# Turning a rounded numerical certificate into a proof: 3 electrons in 3 orbitals of BeS⁺ at 1.62 Å

BeS⁺, with its nuclei 1.62 Å apart along z. We keep 3 electrons in 3 localized ROHF/cc-pVTZ orbitals of the doublet, and freeze the other 16. Filled in the mean field: 1 = σ(Be–S). Half filled: 2 = π(Be–S). Empty: 3 = σ*(Be–S).

H = Σ h_pq E_pq + ½ Σ (pq|rs) (E_pq E_rs − δ_qr E_ps), where E_pq = a†_p↑ a_q↑ + a†_p↓ a_q↓. It is defined by these rounded integrals, in units of 10 millihartree, with h_pq = h_qp and (pq|rs) = (qp|rs) = (rs|pq). Any others are zero.
h11 = −215, h22 = −156, h33 = −94, h13 = 12
(11|11) = 62, (11|22) = 46, (11|33) = 43, (22|22) = 46, (22|33) = 36, (33|33) = 35
(12|12) = 8, (13|13) = 6, (23|23) = 2
(11|13) = −7, (22|13) = −6, (33|13) = −3
(12|23) = −1

Proved bounds are rounded outwards, and the gaps between them come from the printed numbers. Means, estimates and other approximate numbers below are rounded one at a time, so a list of them can miss its exact total in the last digit, and one that shows as zero may just be small.

Let E be the lowest energy of 3 electrons with total spin 1/2. A numerical solver can find a sum of squares that nearly equals H − L, but its output is inexact, so it proves nothing as it stands. The aim is to repair it while giving up as little of L as possible. We keep very few digits here, so that the cost of each step shows.

## A trial state

H is small enough to diagonalize numerically, so we use the ground state and its energy to choose a short trial state, allowing up to nine configurations and 30 determinants in all. For an upper bound, mix these configurations, where |2↑0⟩ means a†_1↑ a†_1↓ a†_2↑ acting on the vacuum, and so on:
φ1 = |2↑0⟩
φ2 = |0↑2⟩
The determinant |2↑0⟩ has the energy −2·215 − 156 + 62 + 2·46 − 8 = −440. By the Slater–Condon rules, the lower triangle of ⟨φi|H + 440|φj⟩ is
φ1: 0
φ2: 6, 201
Take ψ = 100 φ1 − 3 φ2. Then ⟨ψ|H + 440|ψ⟩ = −1791 and ⟨ψ|ψ⟩ = 10009, so E ≤ −440 − 1791/10009 ≤ −440.17.

## The solver's answer

Let e_pqrs = E_pq E_rs − δ_qr E_ps, n_p = E_pp and T_pq = E_pq + E_qp, with numbers in place of subscripts, as in e1123, let N count the electrons, and let S² be the square of their total spin. P_pp = a_p↓ a_p↑ and P_pq = a_q↓ a_p↑ + a_p↓ a_q↑ remove singlet pairs. R_pq = (√2 a_q↑ a_p↑, a_q↓ a_p↑ + a_q↑ a_p↓, √2 a_q↓ a_p↓) removes a triplet pair. S_pq = ½ a_p† σ a_q, with σ the Pauli matrices, is a spin vector. Products of vectors are summed over their components. We give the solver a small penalty, refined over three runs, that favours using fewer operators. The solver says that H − L ≈ Σ G_XY X†Y + Z, with L = −440.22, where
Z = (N − 3)(−119.2 + 28 n1 + 17.1 n2 + 17.9 n3 − 5.6 T13) − 1.9(S² − 0.75)
vanishes on the states in question. G should be positive semidefinite, which would make the first part a sum of squares. It has these blocks, shown by their lower triangles.

Block 1:
P11: 0
P22: 0.1, 1.6
P33: 0.1, 1.7, 1.8
P13: −0.7, −0.8, −1.1, 48

Block 2:
P11†: 8.5
P22†: 7.9, 7.4
P33†: 0.3, 0.3, 0
P13†: 0.1, 0.1, 0, 0

Block 3:
R13†: 10.9

Block 4:
E12: 6.1
E23: −0.3, 0
E32: −0.1, 0, 0

Block 5:
S11: 3.5
S13: 1.2, 123.2
S22: 0, 1.8, 0
S31: 0, −3.8, −0.1, 0.1
S33: 2.1, −5, −0.1, 0.1, 3.7

## What is wrong with it

First, the identity isn't exact. To find the error ε = H − L − Z − Σ G X†Y, put everything in normal order, using
P_pr†P_qs = e_pqrs + e_psrq, halved for each P with two equal indices
R_pr†R_qs = e_pqrs − e_psrq
E_qp†E_rs = e_pqrs + δ_qr E_ps
S_qp†S_rs = ¾ δ_qr E_ps − ¼ e_pqrs − ½ e_psrq
The adjoints of P and R give the same two-electron terms, along with one-electron terms and constants from their commutators. An operator and its adjoint have the same mean in a real state, so we count them together. For example, here are a few coefficients in H, less those in Z and in each block that has them:
e1113: −14 + 11.2 + 1.4 − 0.2 + 1.8 = 0.2
e1133: 43 − 46.85 − 48 − 10.9 + 62.7 = −0.05
e1313: 6 − 0.1 − 0.3 − 5.7 = −0.1
e1331: 6 − 1.9 − 48 + 10.9 + 32.925 = −0.075
e3333: 17.5 − 19.325 − 0.9 + 2.775 = 0.05
Altogether,
ε = −0.105 + 0.125 E11 − 0.15 E13 + 0.125 E22 − 0.05 E33 − 0.05 e1111 + 0.2 e1113 − 0.05 e1122 − 0.05 e1133 − 0.1 e1223 − 0.1 e1313 + 0.05 e1322 − 0.075 e1331 + 0.05 e1333 − 0.025 e2222 + 0.05 e3333

Second, an optimal G has eigenvalues at zero, and rounding pushes some of them below it. The blocks' lowest eigenvalues, rounded down and checked exactly, are −0.018, −0.018, 10.9, −0.017 and −0.069.

## The crudest repair

The mean of each E is at most 2 in size, and that of each e at most 4. Adding up the sizes of the coefficients gives ε ≥ −0.105 − 2·0.45 − 4·0.8 = −4.205. A block whose lowest eigenvalue is −η is at least −η Σ X†X, and each X†X is at most its largest eigenvalue:
block 1: Σ X†X ≤ 1 + 1 + 1 + 2 = 5
block 2: Σ X†X ≤ 1 + 1 + 1 + 2 = 5
block 4: Σ X†X ≤ 2 + 2 + 2 = 6
block 5: Σ X†X ≤ 0.75 + 1.5 + 0.75 + 1.5 + 0.75 = 5.25
So E ≥ −440.22 − 4.205 − 5·0.018 − 5·0.018 − 6·0.017 − 5.25·0.069 = −445.06925.

## Using the number of pairs

That allows every term of ε to be as bad as the limits of 2 and 4 permit, all at once, although its mean in ψ is only about 0.08. A better way is to treat ε like a Hamiltonian. For a fixed number of particles it is a constant plus a sum over pairs, with its one-particle part shared among each particle's partners. So it is at least that constant, plus the number of singlet pairs times the lowest singlet eigenvalue of that two-particle matrix, and the same for triplets. Here the electrons form 1.5 singlet and 1.5 triplet pairs, and the 3 holes 1.5 and 1.5. With the eigenvalues rounded down,
by electrons, ε ≥ −0.105 − 1.5·0.144 + 1.5·0.014 = −0.3
by holes, ε ≥ −0.005 − 1.5·0.115 = −0.1775

The same method applies to the sum of the terms −η Σ X†X, whose mean in ψ is about −0.21. By electrons, it is at least −0.09 − 1.5·0.111 − 1.5·0.051 = −0.333. By holes, it is at least −0.09 − 1.5·0.102 − 1.5·0.051 = −0.3195. So E ≥ −440.22 − 0.1775 − 0.3195 = −440.717.

## Letting the pair blocks absorb the errors

An error only matters in the directions where G is nearly zero. Elsewhere G can absorb it for nothing. The blocks of P and R are themselves a two-particle matrix for electrons, and those of their adjoints are one for holes. So add ε, and the terms −η Σ X†X of all the other blocks, to one of these before taking its lowest eigenvalues.
With block 1, by electrons, the sum is at least −0.195 − 1.5·0.112 − 1.5·0.031 = −0.4095.
With blocks 2 and 3, by holes, the sum is at least −0.095 − 1.5·0.188 − 1.5·0.039 = −0.4355.
So E ≥ −440.22 − 0.4095 = −440.6295.
We try the remaining repairs only by electrons.

## Raising only the cheap diagonal entries

Adding η to every diagonal entry of a block costs η times the mean of Σ X†X. It may be cheaper to raise only the entries that its negative directions need, and among those to prefer an X†X with a small mean in ψ.
In block 2 the means are about 0.00, 0.00, 1.00 and 0.00. Adding 0.01 for P22†, 0.02 for P33† and 0.02 for P13† makes it positive.
In block 4 the means are about 0.00, 0.00 and 1.00. Adding 0.03 for E23 and 0.01 for E32 makes it positive.
In block 5 the means are about 0.00, 0.00, 0.75, 1.50 and 0.00. Adding 0.09 for S22 and 0.06 for S31 makes it positive.
With these in place of the terms in η, the sum by electrons is at least −0.175 − 1.5·0.071 − 1.5·0.001 = −0.283. So E ≥ −440.22 − 0.283 = −440.503.

## Writing out the squares instead

Another way to make a block positive is to write it as explicit squares. Complete the square on its largest diagonal entry, round the coefficients, and repeat until only rounding errors are left. Squares are positive however they are rounded, and what is left of the block joins ε.
block 2: 8.5|P11† + 0.93 P22† + 0.04 P33† + 0.01 P13†|²
block 4: 6.1|E12 − 0.05 E23 − 0.02 E32|²
block 5: 123|S13 + 0.01 S11 + 0.01 S22 − 0.03 S31 − 0.04 S33|² + 3.5|S33 + 0.61 S11 − 0.01 S22 − 0.01 S31|² + 2.19|S11 + 0.03 S31|²
With no terms in η, the sum by electrons is then at least −0.07195 − 1.5·0.387 − 1.5·0.055 = −0.73495. So E ≥ −440.22 − 0.73495 = −440.95495.

## What each repair costs

| repair | loss from L, in millihartree |
| --- | --- |
| adding up the sizes | 48.5 |
| counting pairs | 4.97 |
| absorbing the errors | 4.09 |
| raising only the cheap entries | 2.83 |
| writing out the squares | 7.35 |

## Result

So, rounding outwards, −440.51 ≤ E ≤ −440.17 is proved for this Hamiltonian. The window is 0.34 wide (about 3.4 millihartree). Diagonalizing in floating point gives E ≈ −440.20, which isn't part of the proof.

# The same method for one Be–S σ bond and one unpaired electron of BeS⁺ at 3.50 Å

BeS⁺, with its nuclei 3.50 Å apart along z. We keep 3 electrons in 3 localized ROHF/cc-pVTZ orbitals of the doublet, and freeze the other 16. Filled in the mean field: 1 = σ(Be–S). Half filled: 2 = p(S). Empty: 3 = σ*(Be–S).

H = Σ h_pq E_pq + ½ Σ (pq|rs) (E_pq E_rs − δ_qr E_ps), where E_pq = a†_p↑ a_q↑ + a†_p↓ a_q↓. It is defined by these rounded integrals, in units of 10 millihartree, with h_pq = h_qp and (pq|rs) = (qp|rs) = (rs|pq). Any others are zero.
h11 = −107, h22 = −116, h33 = −109, h13 = 9
(11|11) = 30, (11|22) = 24, (11|33) = 28, (22|22) = 50, (22|33) = 36, (33|33) = 35
(12|12) = 1, (13|13) = 10, (23|23) = 2
(11|13) = 2, (22|13) = −12, (33|13) = −7
(12|23) = −1

Let E be the lowest energy of 3 electrons with total spin 1/2.

## A trial state

H is small enough to diagonalize numerically, so we use the ground state and its energy to choose a short trial state, allowing up to nine configurations and 30 determinants in all. For an upper bound, mix these configurations, where |2↑0⟩ means a†_1↑ a†_1↓ a†_2↑ acting on the vacuum, and so on:
φ1 = |2↑0⟩
φ2 = |0↑2⟩
φ3 = |↑↓↑⟩ − |↓↑↑⟩
The determinant |2↑0⟩ has the energy −2·107 − 116 + 30 + 2·24 − 1 = −253. By the Slater–Condon rules, the lower triangle of ⟨φi|H + 253|φj⟩ is
φ1: 0
φ2: 10, 24
φ3: −1, 11, 8
Take ψ = 50 φ1 − 24 φ2 + 17 φ3. Then ⟨ψ|H + 253|ψ⟩ = −18540 and ⟨ψ|ψ⟩ = 3654, so E ≤ −253 − 18540/3654 ≤ −258.07.

## The solver's answer

The solver says that H − L ≈ Σ G_XY X†Y + Z, with L = −258.35, where
Z = (N − 3)(−74.9 + 4.9 n1 + 21.9 n2 + 15.6 n3 − 9.6 T13) − 0.4(S² − 0.75)
vanishes on the states in question. G should be positive semidefinite, which would make the first part a sum of squares. It has these blocks, shown by their lower triangles.

Block 1:
P11: 0.5
P22: 0.5, 1
P33: 0.4, 0.8, 0.7
P13: 0.7, 0.3, 0, 1.7

Block 2:
P11†: 17.3
P22†: −0.1, 0
P33†: 5, 0.1, 1.7
P13†: 9.5, −0.4, 1.9, 7.1

Block 3:
n1: 1
E13: 1.1, 1.6
n2: −1.5, −1.5, 2.3
E31: 0.6, 0.8, −0.8, 0.4
n3: 0.5, 0.4, −0.9, 0.2, 0.3

Block 4:
E12: 0.4
E21: 0.3, 0.2
E23: −0.8, −0.5, 1.3
E32: −0.3, −0.2, 0.6, 0.2

Block 5:
S11: 0.1
S13: 0.5, 4
S22: 0.1, 0.6, 0.1
S31: −0.3, −2, −0.3, 1
S33: 0, 0.1, 0, 0, 0

## What is wrong with it

First, the identity isn't exact.
For example, here are a few coefficients in H, less those in Z and in each block that has them:
e1111: 15 − 5.2 − 0.25 − 8.65 − 1 + 0.075 = −0.025
e1113: 4 + 19.2 − 1.4 − 19 − 3.4 + 0.3 = −0.3
e1232: −2 − 0.6 + 0.8 + 2 = 0.2
e1331: 10 − 0.4 − 1.7 − 7.1 − 2 + 1.25 = 0.05
e3333: 17.5 − 15.9 − 0.35 − 0.85 − 0.3 = 0.1
Altogether,
ε = 0.15 − 0.025 E11 + 0.05 E13 + 0.025 E22 − 0.025 e1111 − 0.3 e1113 + 0.05 e1122 + 0.1 e1221 − 0.1 e1223 + 0.2 e1232 − 0.05 e1322 + 0.05 e1331 + 0.35 e1333 + 0.075 e2222 + 0.1 e2233 − 0.1 e2323 + 0.1 e2332 + 0.1 e3333

Second, an optimal G has eigenvalues at zero, and rounding pushes some of them below it. The blocks' lowest eigenvalues, rounded down and checked exactly, are −0.033, −0.091, −0.091, −0.1 and −0.057.

## The crudest repair

Adding up the sizes of the coefficients gives ε ≥ 0.15 − 2·0.1 − 4·1.7 = −6.85. A block whose lowest eigenvalue is −η is at least −η Σ X†X, and each X†X is at most its largest eigenvalue:
block 1: Σ X†X ≤ 1 + 1 + 1 + 2 = 5
block 2: Σ X†X ≤ 1 + 1 + 1 + 2 = 5
block 3: Σ X†X ≤ 4 + 2 + 4 + 2 + 4 = 16
block 4: Σ X†X ≤ 2 + 2 + 2 + 2 = 8
block 5: Σ X†X ≤ 0.75 + 1.5 + 0.75 + 1.5 + 0.75 = 5.25
So E ≥ −258.35 − 6.85 − 5·0.033 − 5·0.091 − 16·0.091 − 8·0.1 − 5.25·0.057 = −268.37525.

## Using the number of pairs

That allows every term of ε to be as bad as the limits of 2 and 4 permit, all at once, although its mean in ψ is only about 0.23. A better way is to treat ε like a Hamiltonian. Here the electrons form 1.5 singlet and 1.5 triplet pairs, and the 3 holes 1.5 and 1.5. With the eigenvalues rounded down,
by electrons, ε ≥ 0.15 − 1.5·0.325 − 1.5·0.068 = −0.4395
by holes, ε ≥ 0.55 − 1.5·0.414 − 1.5·0.263 = −0.4655

The same method applies to the sum of the terms −η Σ X†X, whose mean in ψ is about −1.09. By electrons, it is at least −0.455 − 1.5·0.53 − 1.5·0.015 = −1.2725. By holes, it is at least −1.257 − 1.5·0.282 + 1.5·0.262 = −1.287. So E ≥ −258.35 − 0.4395 − 1.2725 = −260.062.

## Letting the pair blocks absorb the errors

The blocks of P and R are themselves a two-particle matrix for electrons, and those of their adjoints are one for holes. So add ε, and the terms −η Σ X†X of all the other blocks, to one of these before taking its lowest eigenvalues.
With block 1, by electrons, the sum is at least −0.305 − 1.5·0.303 − 1.5·0.082 = −0.8825.
With block 2, by holes, the sum is at least −0.707 − 1.5·0.253 = −1.0865.
So E ≥ −258.35 − 0.8825 = −259.2325.
We try the remaining repairs only by electrons.

## Raising only the cheap diagonal entries

In block 2 the means are about 0.16, 0.00, 0.68 and 0.08. Adding 0.13 for P22†, 0.14 for P33† and 0.01 for P13† makes it positive.
In block 3 the means are about 2.89, 0.39, 1.00, 1.45 and 0.79. Adding 0.11 for n2, 0.04 for E31 and 0.11 for n3 makes it positive.
In block 4 the means are about 0.47, 1.00, 0.24 and 0.76. Adding 0.09 for E12, 0.17 for E23 and 0.07 for E32 makes it positive.
In block 5 the means are about 0.12, 0.30, 0.75, 1.09 and 0.12. Adding 0.11 for S11, 0.02 for S22, 0.05 for S31 and 0.13 for S33 makes it positive.
With these in place of the terms in η, the sum by electrons is at least −0.14 − 1.5·0.245 − 1.5·0.199 = −0.806. So E ≥ −258.35 − 0.806 = −259.156.

## Writing out the squares instead

block 2: 17.3|P11† − 0.01 P22† + 0.29 P33† + 0.55 P13†|² + 1.87|P13† − 0.16 P22† − 0.46 P33†|²
block 3: 2.3|n2 − 0.65 n1 − 0.65 E13 − 0.35 E31 − 0.39 n3|² + 0.63|E13 + 0.2 n1 + 0.44 E31 − 0.29 n3|²
block 4: 1.3|E23 − 0.62 E12 − 0.38 E21 + 0.46 E32|²
block 5: 4|S13 + 0.13 S11 + 0.15 S22 − 0.5 S31 + 0.03 S33|²
With no terms in η, the sum by electrons is then at least −0.056724 − 1.5·0.02 − 1.5·0.115 = −0.259224. So E ≥ −258.35 − 0.259224 = −258.609224.

## What each repair costs

| repair | loss from L, in millihartree |
| --- | --- |
| adding up the sizes | 100 |
| counting pairs | 17.1 |
| absorbing the errors | 8.82 |
| raising only the cheap entries | 8.06 |
| writing out the squares | 2.59 |

## Result

So, rounding outwards, −258.61 ≤ E ≤ −258.07 is proved for this Hamiltonian. The window is 0.54 wide (about 5.4 millihartree). Diagonalizing in floating point gives E ≈ −258.10, which isn't part of the proof.

# The same method for one N–O σ bond and one lone pair of oxaziridine with its N–H6 bond stretched to 1.15 Å

Oxaziridine (CH₃NO, SMILES C1NO1), with its N–H6 bond stretched from 1.02 to 1.15 Å. Bond lengths in Å: N–O 1.42. We keep 4 electrons in 3 atom-centred combinations of RHF/def2-SVP orbitals, and freeze the other 20. They are 1 = sp(N→O), 2 = sp(O→N), 3 = sp(N).

H = Σ h_pq E_pq + ½ Σ (pq|rs) (E_pq E_rs − δ_qr E_ps), where E_pq = a†_p↑ a_q↑ + a†_p↓ a_q↓. It is defined by these rounded integrals, in millihartree, with h_pq = h_qp and (pq|rs) = (qp|rs) = (rs|pq). Any others are zero.
h11 = −2360, h22 = −2053, h33 = −2300, h12 = −440, h13 = −163, h23 = −59
(11|11) = 864, (11|22) = 505, (11|33) = 656, (22|22) = 949, (22|33) = 360, (33|33) = 778
(12|12) = 16, (13|13) = 69, (23|23) = 5
(11|12) = 14, (11|13) = 50, (11|23) = 6, (22|12) = 12, (22|13) = 42, (22|23) = −33, (33|12) = −10, (33|13) = 10, (33|23) = 19
(12|13) = 10, (12|23) = −1, (13|23) = −7

Let E be the lowest energy of 4 electrons with total spin 0.

## A trial state

H is small enough to diagonalize numerically, so we use the ground state and its energy to choose a short trial state, allowing up to nine configurations and 30 determinants in all. For an upper bound, mix these configurations, where |↑↓2⟩ means a†_1↑ a†_2↓ a†_3↑ a†_3↓ acting on the vacuum, and so on:
φ1 = |↑↓2⟩ − |↓↑2⟩
φ2 = |022⟩
φ3 = |202⟩
φ4 = |220⟩
φ5 = |2↑↓⟩ − |2↓↑⟩
The determinant |↑↓2⟩ has the energy −2360 − 2053 − 2·2300 + 778 + 505 + 2·656 + 2·360 − 69 − 5 = −5772. By the Slater–Condon rules, the lower triangle of ⟨φi|H + 5772|φj⟩ is
φ1: 32
φ2: −882, 223
φ3: −878, 16, 580
φ4: 14, 69, 5, 747
φ5: 118, −20, −76, −180, 330
Take ψ = 50 φ1 + 47 φ2 + 34 φ3 − 3 φ4 − 2 φ5. Then ⟨ψ|H + 5772|ψ⟩ = −5864676 and ⟨ψ|ψ⟩ = 8382, so E ≤ −5772 − 5864676/8382 ≤ −6471.6.

## The solver's answer

Here we let the solver use only one-electron operators and the adjoints of the P and R. The solver says that H − L ≈ Σ G_XY X†Y + Z, with L = −6471.8, where
Z = (N − 4)(−1279 + 440 n1 + 351 n2 + 234 n3 + 3 T12 + 45 T13 + 8 T23) + 45 S²
vanishes on the states in question. G should be positive semidefinite, which would make the first part a sum of squares. It has these blocks, shown by their lower triangles.

Block 1:
P11†: 22
P22†: 32, 47
P33†: 91, 133, 374
P12†: 18, 27, 76, 15
P13†: −7, −11, −30, −6, 2
P23†: 3, 4, 12, 2, −1, 0

Block 2:
R12†: 145
R13†: 6, 0
R23†: −10, 0, 1

Block 3:
n1: 151
E12: −103, 71
E13: −3, −1, 5
E21: 144, −98, −3, 137
n2: −153, 106, 0, −146, 157
E23: 3, −5, 5, 2, −6, 6
E31: 7, 1, −10, 8, 2, −15, 100
E32: −8, 18, −22, −6, 19, −21, −8, 144
n3: 1, −3, 3, 1, −3, 3, −9, −13, 2

Block 4:
S11: 181
S12: −118, 82
S13: −10, 12, 9
S21: 183, −119, −14, 207
S22: −54, 40, 12, −69, 31
S23: −17, 16, 9, −22, 14, 10
S31: −1, 2, 2, −2, 2, 2, 0
S32: −17, 50, 59, −43, 63, 58, 11, 384
S33: −10, 5, −1, −8, 1, −1, 0, −11, 1

## What is wrong with it

First, the identity isn't exact.
For example, here are a few coefficients in H, less those in Z and in each block that has them:
e1112: 28 − 6 − 36 − 82 + 97.5 = 1.5
e1113: 100 − 90 + 14 − 8 − 16.5 = −0.5
e1123: 12 − 16 + 12 − 12 + 10 − 7 = −1
e1221: 16 + 45 − 15 + 145 − 208 + 18.25 = 1.25
e3333: 389 − 200.25 − 187 − 2 + 0.75 = 0.5
Altogether,
ε = 2.8 + 0.25 E11 + 4 E12 + 2 E13 + 0.5 E22 + 3.5 E23 − 1.75 E33 − 0.5 e1111 + 1.5 e1112 − 0.5 e1113 − e1123 + 1.5 e1212 + 1.25 e1221 + 0.5 e1222 + 2 e1223 + e1231 + 1.5 e1232 − 1.5 e1233 + e1313 + e1322 − 0.5 e1323 − 0.75 e1331 + e1332 + 0.5 e1333 − 0.5 e2223 + e2323 + 0.5 e2332 + 0.5 e3333

Second, an optimal G has eigenvalues at zero, and rounding pushes some of them below it. The blocks' lowest eigenvalues, rounded down and checked exactly, are −0.99, −0.47, −1.09 and −1.19.

## The crudest repair

Adding up the sizes of the coefficients gives ε ≥ 2.8 − 2·12 − 4·20 = −101.2. A block whose lowest eigenvalue is −η is at least −η Σ X†X, and each X†X is at most its largest eigenvalue:
block 1: Σ X†X ≤ 1 + 1 + 1 + 2 + 2 + 2 = 9
block 2: Σ X†X ≤ 6 + 6 + 6 = 18
block 3: Σ X†X ≤ 4 + 2 + 2 + 2 + 4 + 2 + 2 + 2 + 4 = 24
block 4: Σ X†X ≤ 0.75 + 1.5 + 1.5 + 1.5 + 0.75 + 1.5 + 1.5 + 1.5 + 0.75 = 11.25
So E ≥ −6471.8 − 101.2 − 9·0.99 − 18·0.47 − 24·1.09 − 11.25·1.19 = −6629.9175.

## Using the number of pairs

That allows every term of ε to be as bad as the limits of 2 and 4 permit, all at once, although its mean in ψ is only about 3.1. A better way is to treat ε like a Hamiltonian. Here the electrons form 3 singlet and 3 triplet pairs, and the 2 holes 1 and 0. With the eigenvalues rounded down,
by electrons, ε ≥ 2.8 − 3·3.11 − 3·1.16 = −10.01
by holes, ε ≥ −1.2 − 1.6 = −2.8

The same method applies to the sum of the terms −η Σ X†X, whose mean in ψ is about −18.2. By electrons, it is at least −17.37 − 3·2.48 + 3·1.73 = −19.62. By holes, it is at least −13.08 − 5.55 = −18.63. So E ≥ −6471.8 − 2.8 − 18.63 = −6493.23.

## Letting the pair blocks absorb the errors

The blocks of P and R are themselves a two-particle matrix for electrons, and those of their adjoints are one for holes. So add ε, and the terms −η Σ X†X of all the other blocks, to one of these before taking its lowest eigenvalues.
With blocks 1 and 2, by holes, the sum is at least −14.28 − 4.94 = −19.22.
So E ≥ −6471.8 − 19.22 = −6491.02.

## Raising only the cheap diagonal entries

In block 3 the means are about 1.16, 1.72, 1.12, 1.47, 1.66, 0.87, 0.00, 0.00 and 3.99. Adding 0.3 for n1, 2 for E12, 1 for E21, 0.1 for n2, 0.2 for E23, 6.5 for E31, 2.2 for E32 and 0.7 for n3 makes it positive.
In block 4 the means are about 0.45, 0.40, 0.84, 0.21, 0.45, 0.65, 0.00, 0.00 and 0.00. Adding 1.5 for S11, 0.3 for S12, 1.3 for S13, 1.2 for S23, 2.7 for S31 and 1.3 for S33 makes it positive.
With these in place of the terms in η, the sum by holes is at least −5.6 − 17.02 = −22.62. So E ≥ −6471.8 − 22.62 = −6494.42.

## Writing out the squares instead

block 3: 157|n2 − 0.97 n1 + 0.68 E12 − 0.93 E21 − 0.04 E23 + 0.01 E31 + 0.12 E32 − 0.02 n3|² + 142|E32 + 0.07 n1 + 0.04 E12 − 0.16 E13 + 0.08 E21 − 0.14 E23 − 0.06 E31 − 0.09 n3|² + 99.5|E31 + 0.09 n1 − 0.11 E13 + 0.1 E21 − 0.16 E23 − 0.1 n3|² + 1.78|n1 + 0.09 E12 − 0.24 E13 + 0.38 E21 − 0.15 E23 − 0.14 n3|²
block 4: 384|S32 − 0.04 S11 + 0.13 S12 + 0.15 S13 − 0.11 S21 + 0.16 S22 + 0.15 S23 + 0.03 S31 − 0.03 S33|² + 202|S21 + 0.9 S11 − 0.56 S12 − 0.04 S13 − 0.31 S22 − 0.08 S23 − 0.05 S33|² + 16.8|S11 − 0.85 S12 − 0.03 S13 + 0.29 S22 − 0.01 S23 − 0.03 S31 − 0.08 S33|²
With no terms in η, the sum by holes is then at least −6.795752 − 5.45 = −12.245752. So E ≥ −6471.8 − 12.245752 = −6484.045752.

## What each repair costs

| repair | loss from L, in millihartree |
| --- | --- |
| adding up the sizes | 158 |
| counting pairs | 21.4 |
| absorbing the errors | 19.2 |
| raising only the cheap entries | 22.6 |
| writing out the squares | 12.2 |

## Result

So, rounding outwards, −6484.1 ≤ E ≤ −6471.6 is proved for this Hamiltonian. The window is 12.5 millihartree wide. Diagonalizing in floating point gives E ≈ −6471.8, which isn't part of the proof.